A moment bootstrap for the t–J model on a chain with four-rings and four sites per cell at n = 7/8

Spin-½ electrons move on an infinite one-dimensional lattice with sites A, B, C and D in each cell, and the operators c are projected so that no site is doubly occupied. Each cell's bonds, with the far end's cell offset in brackets, are of three types:
  α: A–D
  β: B–D, C–D
  γ: A–D(1), D–A(1)
Coordination numbers are 3 for A, 1 for B and C, and 5 for D.

  H = Σ_bonds [−t T_ij + J(S_i·S_j − (1/4) n_i n_j)],

with T_ij = Σ_σ (c†_iσ c_jσ + h.c.), n_i = n_i↑ + n_i↓ and S_i the spin at i. Here t = 1 and J = 2. There are n = 7/8 electrons per site, or 7/2 per cell, and e is the ground-state energy per site. Which families of operators raise the lower bound on e most?

Bounds on e are rounded outwards (lower ones down, upper ones up). Gaps and percentages come from the rounded bounds.

For any operators O_a, the matrix ⟨O_a† O_b⟩ is positive semidefinite. The expectation values (moments) of a ground state averaged over the symmetries of H obey this. So the least energy of all symmetric moments that do, and that have the given density, is a lower bound, which a sum of squares certifies. Sites are named by position, so B1 is site B of cell 1. The equations of motion
  [c↑(A1), H] = −[c↑(D0) + c↑(D1) + c↑(D2)] − 0.5 [n(D0) + n(D1) + n(D2)] c↑(A1) + ([S(D0) + S(D1) + S(D2)]·σ c(A1))↑ + 0.5 n(A1) [c↑(D0) + c↑(D1) + c↑(D2)] − (S(A1)·σ [c(D0) + c(D1) + c(D2)])↑,
  [c↑(B0), H] = −c↑(D0) − 0.5 n(D0) c↑(B0) + (S(D0)·σ c(B0))↑ + 0.5 n(B0) c↑(D0) − (S(B0)·σ c(D0))↑,
  [c↑(D1), H] = −[c↑(A0) + c↑(A1) + c↑(B1) + c↑(C1) + c↑(A2)] − 0.5 [n(A0) + n(A1) + n(B1) + n(C1) + n(A2)] c↑(D1) + ([S(A0) + S(A1) + S(B1) + S(C1) + S(A2)]·σ c(D1))↑ + 0.5 n(D1) [c↑(A0) + c↑(A1) + c↑(B1) + c↑(C1) + c↑(A2)] − (S(D1)·σ [c(A0) + c(A1) + c(B1) + c(C1) + c(A2)])↑
suggest which O to try, with σ the Pauli matrices.

Positive density matrices on single bonds, kept throughout, give e ≥ −2.2901. At that optimum the amplitudes g = ⟨c†_i↑ c_j↑⟩ around site D have Σg² = 3 × 0.008² + 2 × 0.037² ≈ 0.003, within Pauli's limit ⟨n↑⟩(1 − ⟨n↑⟩) = 0.488 × 0.512 ≈ 0.250. Operators are taken from windows: those of radius 0 to 3, counted in bonds, around the site A0 hold 1, 4, 14 and 18 sites. Taking as O every c_i and c†_i in the largest window gains nothing at this precision. That optimum has Σg² = 3 × 0.008² + 2 × 0.037² ≈ 0.003. The site is empty, spin up or spin down with probabilities 0.024, 0.488 and 0.488, and Cauchy–Schwarz limits Σg² to 0.024 × 0.488 ≈ 0.012.

Upper bounds come from trial states. Uncorrelated sites, filled at random, have energy −245/512. A Fermi sea with one fixed spin direction on each site in a quadrupled cell (a net spin of 0.19 per site, densities that differ by up to 0.93 on equivalent sites) gives e ≤ −1.1600. Matrix-product states of bond dimension 16, 40 and 100 give e ≤ −1.3695, −1.3793 and −1.3805, the last with Sᶻ = 1/2 per cell. A gap is the distance from a lower bound to −1.3805, relative to the energy −245/512 + 1.3805 ≈ 0.9020 gained over the uncorrelated sites.

Each round now tries every remaining family and keeps the best. One-site operators fill the window of radius 3, and the others that of radius 2, which has 15 bonds. Here a pair i, j is a bond; a triple i, j, k is any three connected sites; l is two bonds from i; ñ_i = n_i − 2/3. Adjoints and all spin components are included. The 5-site ρ is the density matrix of the sites A0 B0 D0 A1 D1. A ground state also has ⟨[H, O]⟩ = 0, which is tried for number-conserving O of low degree whose equation needs no new moments. Trials above a size limit were skipped. Each entry is the rise of the rounded lower bound, in percent of the distance 0.9096 from −2.2901 to the upper bound, and 0 stands for anything under 0.05.
family | new moments at first | round 1 | round 2 | round 3 | round 4
{n_i, S_i, c†_i c_j} | 230 | 1.2 | 0.1 | 0.1 | not tried
c_i c_j | 54 | 0 | 0 | 0 | not tried
ñ_i c_j | 163 | 0 | 1.5 | not tried | not tried
S_i c_j | 239 | 83.3 | kept | kept | kept
S_i S_j | 71 | 75.6 | 0 | 0 | 0
ñ_i ñ_j | 33 | 0 | 0 | 0 | 0
ñ_i ñ_j c_k | 1222 | 0 | not tried | not tried | not tried
c_i c_l | 196 | 0 | 0 | 0.2 | kept
S_i c_l | 680 | 0 | 11.1 | kept | kept
S_i S_l | 236 | 0 | 0 | 0 | not tried
5-site ρ | 547 | 72.4 | 7.3 | not tried | not tried
⟨[H, O]⟩ = 0 | 0 | no equations | no equations | 0.1 | 0.1
Once S_i c_j is in, the gain from S_i c_l grows from 0% to 11.1%. Once S_i c_j is in, the gain from ñ_i c_j grows from 0% to 1.5%. Most of what S_i S_j offered in round 1 is also supplied by S_i c_j. Most of what 5-site ρ offered in round 1 is also supplied by S_i c_j.

In the ladder each row adds to those above it. The last columns are some uncertified means at one optimum. Sums and limits use their unrounded values.
added | moments | largest matrix | seconds for this solve alone | lower bound | gap | S_i·S_j on α | T_ij on β | S_i·S_j on β | T_ij on γ | S_i·S_j on γ | Σg² | its Cauchy–Schwarz limit
bonds only | 12 | 2 | <0.1 | −2.2901 | 101% | −0.723 | 0.149 | −0.558 | 0.033 | −0.723 | 0.003 | 0.012
c_i | 39 | 18 | <0.1 | −2.2901 | 101% | −0.723 | 0.149 | −0.558 | 0.033 | −0.723 | 0.003 | 0.012
S_i c_j | 278 | 48 | 0.3 | −1.5320 | 17% | −0.363 | 0.194 | −0.310 | 0.063 | −0.365 | 0.005 | 0.022
S_i c_l | 1369 | 110 | 6 | −1.4310 | 5.6% | −0.324 | 0.165 | −0.289 | 0.052 | −0.323 | 0.004 | 0.023
c_i c_l | 1507 | 110 | 7 | −1.4294 | 5.4% | −0.326 | 0.165 | −0.285 | 0.051 | −0.325 | 0.004 | 0.023
⟨[H, O]⟩ = 0 | 1507 | 110 | 7 | −1.4284 | 5.3% | −0.326 | 0.173 | −0.283 | 0.050 | −0.325 | 0.004 | 0.026
A spin with five neighbours has Σ_j S_i·S_j ≥ −1.75. In the row 'S_i c_j', site D holds a spin with probability 0.955, which allows −1.671, yet the sum is −1.714. The later rows respect this to 0.01 at that site.

From the bound −1.4284 after round 4, leaving out S_i c_j costs 0.8617; c_i costs 0.1485; S_i c_l costs 0.1036; c_i c_l costs 0.0020; ⟨[H, O]⟩ = 0 costs 0.0010.

The gap 0.0479 of the best bound splits among the terms of H by the difference of their uncertified means:
term | coefficient per site | mean in the bound | in the best trial state | part of the gap
T_ij on α bonds | −0.25 | 0.0451 | 0.0114 | 0.0084
S_i·S_j on α bonds | 0.5 | −0.3257 | −0.3119 | 0.0069
n_i n_j on α bonds | −0.125 | 0.9296 | 0.9644 | −0.0044
T_ij on β bonds | −0.5 | 0.1726 | 0.1486 | 0.0120
S_i·S_j on β bonds | 1 | −0.2831 | −0.2986 | −0.0155
n_i n_j on β bonds | −0.25 | 0.7466 | 0.7351 | 0.0029
T_ij on γ bonds | −0.5 | 0.0502 | 0.0114 | 0.0194
S_i·S_j on γ bonds | 1 | −0.3250 | −0.2978 | 0.0272
n_i n_j on γ bonds | −0.25 | 0.9276 | 0.9644 | −0.0092
These approximate parts add up to 0.0477.

Result: −1.4284 ≤ e ≤ −1.3805, a gap of 5.3%. The best mean-field energy found, −1.1600, is too high by 0.2205 to 0.2684.